The Hartree–Fock weight in CH₂CHCHCHCHCHO, from energy moments

C₆H₇O is the planar all-trans zigzag CH₂–CH–CH–CH–CH–CH–O, numbered 1 to 7 in that order. Its chain bonds lie in the yz plane at ±30° to +y, with the even atoms towards +z, and all its angles are 120°. It has C1–C2 = 1.37, C2–C3 = 1.43, C3–C4 = 1.41, C4–C5 = 1.39, C5–C6 = 1.45, C6–O7 = 1.22 and C–H = 1.09 Å. Ĥ is the Coulomb Hamiltonian of 7 π electrons (44 more are frozen) in 7 orbitals: π₁² π₂² π₃² π₄¹ of Hartree–Fock (ROHF) in cc-pVDZ, and the 3 virtual π combinations closest to the STO-3G space. Its rounded integrals define a finite-basis problem, not the continuum one. Energies are in mEh, with totals counted from E(ROHF) = −306.090 Eh. The spin-averaged Fock levels are π₁ −528 (45% on O7), π₂ −459 (26% on C2), π₃ −374, π₄ −129 (51% on C3), π₅ 195 (28% on C4), π₆ 313 (29% on C2) and π₇ 391. Percentages are uncertified weights of orbitals on atoms and, below, of vectors in excitations i → a of the ROHF determinant (only the largest are listed).

ψ is the lowest of 784 ²A″ states (in Cs), with energy E₀. Bound w = |⟨Φ|ψ⟩|², for the ROHF determinant Φ, from its Lanczos coefficients a_k (diagonal) and b_k, which encode its energy moments, and a sharp floor under the second level. Bounds are rounded outwards. Widths are taken from the printed bounds; other table entries, intermediate steps and diagnostics use unrounded values.

As exceptions, (V/D)², the share of the variance and the share of the slack come from the printed numbers.

The second ²A″ level (52% π₃ → π₄), rounded down, is β = 24. A verified Cholesky factorization of Ĥ − β plus a rank-one term proves that only ψ lies below it (this step needs the whole matrix, and is not timed below). So w is Φ's whole weight below 24. These are the heaviest excitations in ψ, each with the norm V and mean energy D of its part of ĤΦ, and the first-order weight (V/D)² (all uncertified):
excitation | coupling V | energy D | (V/D)² | weight in ψ
π₃ → π₅ | 49 | 408 | 0.014 | 0.028
π₂ → π₇ | 51 | 696 | 0.0054 | 0.0092
π₂ → π₆ | 44 | 615 | 0.0051 | 0.0080
π₃² → π₅² | 54 | 790 | 0.0047 | 0.0073
π₃ → π₆ | 24 | 525 | 0.0021 | 0.0055

Their V² make up 17% of the variance, b₁² = 248.46². With a₁ = 0, Cantelli's inequality gives w ≥ 24²/(24² + 248.46²) ≈ 0.0092. Next, a₂ = 762.39, so the Ritz values are 381.195 ∓ √(381.195² + 248.46²) = −73.82 and 836.21. As E₀ is below the first, averaging (Ĥ − 836.21)² in Φ gives w ≤ (248.46² + 836.21²)/910.03² ≈ 0.919 (Gauss). For the other side, the pivots of the Lanczos matrix minus β start from d₁ = −24, with d₂ = 762.39 − 24 + 248.46²/24 = 3310.6. Closing the chain with a* = β + b₂²/d₂ = 24 + 385.32²/3310.6 = 68.8 makes β an eigenvalue, with the levels −179.5, 24 and 986.7 (Gauss–Radau) and the lowest eigenvector (1, −0.7224, 1.1209). No spectrum with these moments has less weight below β (Chebyshev–Markov–Stieltjes), so w ≥ 1/(1 + 0.7224² + 1.1209²) ≈ 0.359.

Repeating this for 10 steps (6 ms to find a_k and b_k), the lowest levels also enclose E₀ (Lehmann, Ritz). The last column uses the uncertified w = 0.8511:
k | a_k | b_k | d_k | a* | E₀ ≥ | E₀ ≤ | w ≥ | w ≤ | width/(1 − w)
1 | 0 | 248 | −24 | −2548 | −2572.2 | 0 | 0.009 | 1 | 6.7
2 | 762 | 385 | 3311 | 69 | −179.5 | −73.8 | 0.359 | 0.919 | 3.8
3 | 1157 | 586 | 1088 | 340 | −108.0 | −84.8 | 0.668 | 0.887 | 1.5
4 | 1296 | 684 | 956 | 514 | −95.6 | −88.0 | 0.780 | 0.872 | 0.62
5 | 1497 | 708 | 983 | 534 | −91.9 | −89.1 | 0.824 | 0.864 | 0.27
6 | 1409 | 797 | 875 | 749 | −90.9 | −89.6 | 0.839 | 0.859 | 0.13
7 | 1545 | 780 | 796 | 788 | −90.50 | −89.95 | 0.844 | 0.856 | 0.081
8 | 1625 | 741 | 837 | 681 | −90.34 | −90.09 | 0.8479 | 0.8533 | 0.036
9 | 1525 | 755 | 844 | 699 | −90.27 | −90.15 | 0.8494 | 0.8522 | 0.019
10 | 1713 | 832 | 1014 | 707 | −90.230 | −90.182 | 0.8503 | 0.8517 | 0.0094

At k = 3, 84% of the slack is in the lower bound, whose spectrum puts 0.25 at 24. The true second level has 0.0031, and the heaviest excited levels have 0.018 at 85 (47% π₂ → π₄), 0.025 at 351 (46% π₃ → π₅) and 0.012 at 526 (11% π₃ → π₆), uncertified. Lowering β to −33 or −67 would leave w ≥ 0.372 or 0.054. Knowing E₀ = −90.20 would give Eckart's w ≥ 24/114.20 ≈ 0.210, and Gordon's w ≤ 1/(1 + (90.20/248.46)²) ≈ 0.884, and then [0.759, 0.865] at k = 2, [0.826, 0.858] at k = 3 and [0.842, 0.855] at k = 4.

Varying C1–C2, with new orbitals each time:
C1–C2 | b₁ | a₂ | b₂ | β | w ≥ (Cantelli) | w at k = 2 | w later | heaviest excitation
1.20 Å | 247 | 813 | 380 | 44 | 0.030 | [0.466, 0.928] | [0.8669, 0.8715] at k = 8 | 2.5% π₃ → π₅
1.37 Å | 248 | 762 | 385 | 24 | 0.009 | [0.359, 0.919] | [0.8494, 0.8522] at k = 9 | 2.8% π₃ → π₅
1.60 Å | 243 | 778 | 384 | 11 | 0.002 | [0.294, 0.925] | [0.8327, 0.8353] at k = 10 | 3.0% π₃ → π₅

So w falls at each step from 1.20 Å to 1.60 Å.